Shifting the density of three strictly correlated atoms on 8 sites of a simple cubic lattice

A finite lattice model has three atoms, at most one per site. The sites are A (1,0,0), B (2,0,0), C (0,1,0), D (1,0,1), E (1,1,1), F (1,2,1), G (1,3,1), H (1,1,2). The soft-core pair energy 200/(1 + r⁶/27) is rounded to w = 193, 154, 100, 59, 36, 22, 7, 5, 4 at squared distances r² = 1, 2, 3, 4, 5, 6, 9, 10, 11. For 0 ≤ x ≤ 0.6 the mean occupations are ρ = A 0.4, B 0.1 + x, C 0.5, D 0.7 − x, E 0.6 − x, F 0.3, G x, H 0.4. A plan is a mixture of configurations (lists of occupied sites) with these means, and V(x) is the least mean repulsion of any plan.

The pair energies are
    B   C   D   E   F   G   H
A 193 154 193 154  36   5  36
B      36 154 100  22   4  22
C         100 154 100  22  36
D             193  59   7 154
E                 193  59 193
F                     193 154
G                          36

Lower bounds. For a potential u on the sites, let c be the least of repulsion minus summed u over the 56 configurations. Averaging over a plan gives V(x) ≥ c + Σ u_i ρ_i(x), a line of slope u_B + u_G − u_D − u_E. Each u below is optimal at the stated x, and a configuration that attains c is in brackets.
1. At x = 0, u = (217, 114, 188, 310, 374, 186, 0, 217) has c = 288 − 713 = −425 (ADF) and Σuρ = 776.2 − 570x, so V ≥ 351.2 − 570x.
2. At x = 0.6, u = (163, 110, 70, 147, 171, 96, 0, 32) has c = 251 − 369 = −118 (ABF) and Σuρ = 358.3 − 208x, so V ≥ 240.3 − 208x.
3. Lines 1 and 2 cross at x ≈ 0.31, where u = (106, 46, 77, 147, 207, 130, 0, 66) has c = 288 − 383 = −95 (ADF) and Σuρ = 378 − 308x, so V ≥ 283 − 308x.
4. Lines 1 and 3 cross at x ≈ 0.26, where u = (217, 93, 188, 258, 353, 165, 0, 165) has c = 288 − 640 = −352 (ADF) and Σuρ = 698 − 518x, so V ≥ 346 − 518x.
5. Lines 2 and 3 cross at x ≈ 0.43, where u = (135, 80, 72, 147, 173, 96, 0, 32) has c = 288 − 378 = −90 (ADF) and Σuρ = 346.3 − 240x, so V ≥ 256.3 − 240x.
6. Lines 3 and 5 cross at x ≈ 0.39, where u = (106, 51, 72, 147, 202, 125, 0, 61) has c = 288 − 378 = −90 (ADF) and Σuρ = 369.5 − 298x, so V ≥ 279.5 − 298x.

Upper bounds. At both ends, and wherever the highest line changes, a plan attains it:
x = 0: 0.3 CDE + 0.2 ADF + 0.2 AEH + 0.1 BCH + 0.1 CDH + 0.1 DEF costs 0.3·447 + 0.2·288 + 0.2·383 + 0.1·94 + 0.1·290 + 0.1·445 = 351.2.
Lines 1 and 4, x = 5.2/52 = 0.1: 0.2 ADF + 0.2 AEH + 0.2 BCH + 0.2 CDE + 0.1 CDF + 0.1 DEG costs 0.2·288 + 0.2·383 + 0.2·94 + 0.2·447 + 0.1·259 + 0.1·259 = 294.2.
Lines 4 and 3, x = 63/210 = 0.3: 0.4 BCH + 0.2 ADF + 0.2 AEG + 0.1 CDF + 0.1 DEG costs 0.4·94 + 0.2·288 + 0.2·218 + 0.1·259 + 0.1·259 = 190.6.
Lines 3 and 6, x = 3.5/10 = 0.35: 0.35 BCH + 0.2 ADF + 0.15 AEG + 0.1 BCF + 0.1 DEG + 0.05 AGH + 0.05 CDG costs 0.35·94 + 0.2·288 + 0.15·218 + 0.1·158 + 0.1·259 + 0.05·77 + 0.05·129 = 175.2.
Lines 6 and 5, x = 23.2/58 = 0.4: 0.3 BCH + 0.2 ADF + 0.1 AEG + 0.1 AGH + 0.1 BCF + 0.1 BEG + 0.1 CDG costs 0.3·94 + 0.2·288 + 0.1·218 + 0.1·77 + 0.1·158 + 0.1·163 + 0.1·129 = 160.3.
Lines 5 and 2, x = 16/32 = 0.5: 0.2 ADF + 0.2 AGH + 0.2 BCG + 0.2 BCH + 0.1 BCF + 0.1 BEG costs 0.2·288 + 0.2·77 + 0.2·62 + 0.2·94 + 0.1·158 + 0.1·163 = 136.3.
x = 0.6: 0.3 AGH + 0.3 BCG + 0.1 ABF + 0.1 BCF + 0.1 BCH + 0.1 BDF costs 0.3·77 + 0.3·62 + 0.1·251 + 0.1·158 + 0.1·94 + 0.1·235 = 115.5.
Mixing neighbouring plans attains it in between, so V is exact throughout. Its greatest sag below its end-to-end chord is 42.75, and relative to that the largest gap was 28% with 2 lines, 19% with 3, 5.5% with 4 and 1.0% with 5.

At a kink two potentials are optimal, so their difference stops a combination of counts n from fluctuating:
x | slope | in every optimal plan
0.1 | −570 → −518 | 21n(ACG) − 31n(DH) = −10
0.3 | −518 → −308 | 111n(G) + 76n(F) + 64n(B) + 12n(H) − 35n(E) = 76, and also n(BFG) = 1
0.35 | −308 → −298 | 2n(B) + n(ADG) = 2
0.4 | −298 → −240 | 2n(AB) + n(CDG) = 3
0.5 | −240 → −208 | 15n(B) + 14n(A) − n(CE) = 14, and also n(AB) = 1
For any bias b between −518 and −308, V(x) − bx is least at x = 0.3.